Sobolev-type inequalities for a three-term power-law potential on the half-line

A particle on the half-line x > 0, with ψ(0) = 0, has H = −d²/dx² + V with V = x⁴/4 + x³/4 − 16/x (ħ²/2m = 1). E₀ is its lowest energy. Bound E₀ from below by integrals over the classically allowed region.

Bounds are rounded outwards (lower ones down, upper ones up), and integrals are rounded up. Gaps and percentages come from the rounded numbers as printed.

Writing ψ = xf(x) makes f a radial function in 3 dimensions, with ∇²f = f″ + 2f′/x and weight x².

On the line, a well −v binds with energy at most κ², where κ^(2p − 1) = Cₚ∫vᵖ, C₁ = 1/2, C₂ = 3/16 and C₃ = 5/36 (Keller's sharp form of Sobolev's inequality). In the variable ln x, H ≥ μ says that the well x²(μ − V) binds with κ ≤ 1/2. V increases, so for μ = V(R) it is enough that Cₚ∫x^(2p − 1)(μ − V)ᵖ dx over (0, R) is at most (1/2)^(2p − 1).

With x = Rs, μ − V = a(1 − s⁴) + b(1 − s³) + k(1/s − 1), where a = R⁴/4, b = R³/4 and k = 16/R. Let Iₚ = ∫x^(2p − 1)(μ − V)ᵖ over (0, R).

I₁ = R²(a/3 + 3b/10 + k/2) = R⁶/12 + 3R⁵/40 + 8R. At R = 0.1225, with each term rounded up, that is at most 0.0001 + 0.0001 + 0.98 = 0.9802, within the allowed 1, so E₀ ≥ (1/4)·0.1225⁴ + (1/4)·0.1225³ − 16/0.1225 > −130.62.

I₂ = R⁴(a²/12 + 45ab/308 + 11ak/84 + 9b²/140 + 5bk/42 + k²/12) = R¹²/192 + 45R¹¹/4928 + 9R¹⁰/2240 + 11R⁷/21 + 10R⁶/21 + 64R²/3. At R = 0.175, with each term rounded up, that is at most 0.0001 + 0.0001 + 0.0001 + 0.0001 + 0.0001 + 0.6534 = 0.6539, within the allowed 2/3, so E₀ ≥ (1/4)·0.175⁴ + (1/4)·0.175³ − 16/0.175 > −91.43.

I₃ = R⁶(8a³/315 + 1532a²b/23205 + 68a²k/1365 + 179ab²/3120 + 23abk/260 + ak²/24 + b³/60 + 13b²k/330 + 4bk²/105 + k³/60) = R¹⁸/2520 + 383R¹⁷/371280 + 179R¹⁶/199680 + R¹⁵/3840 + 68R¹³/1365 + 23R¹²/260 + 13R¹¹/330 + 8R⁸/3 + 256R⁷/105 + 1024R³/15. At R = 0.1475, with each term rounded up, that is at most 0.0001 + 0.0001 + 0.0001 + 0.0001 + 0.0001 + 0.0001 + 0.0001 + 0.0001 + 0.0001 + 0.2191 = 0.22, within the allowed 9/40, so E₀ ≥ (1/4)·0.1475⁴ + (1/4)·0.1475³ − 16/0.1475 > −108.48.

Upper bound. The mean energy of any trial state is at least E₀. The state f = e^(−ax) has ⟨xⁿ⁺¹⟩/⟨xⁿ⟩ = (n + 3)/(2a), and kinetic energy a². So ⟨H⟩ = a² + 45/(8a⁴) + 15/(8a³) − 16a, which has a minimum near a = 8.00, and a = 15/2 gives E₀ ≤ 225/4 + 2/1125 + 1/225 − 120 < −63.74.

So −91.43 ≤ E₀ ≤ −63.74, a gap of 43% of the kinetic energy (64.0). Numerically (uncertified) E₀ ≈ −63.995. On the same scale the lower bounds −130.62, −91.43 and −108.48 miss it by 104%, 43% and 70%, and the upper by 0.40%.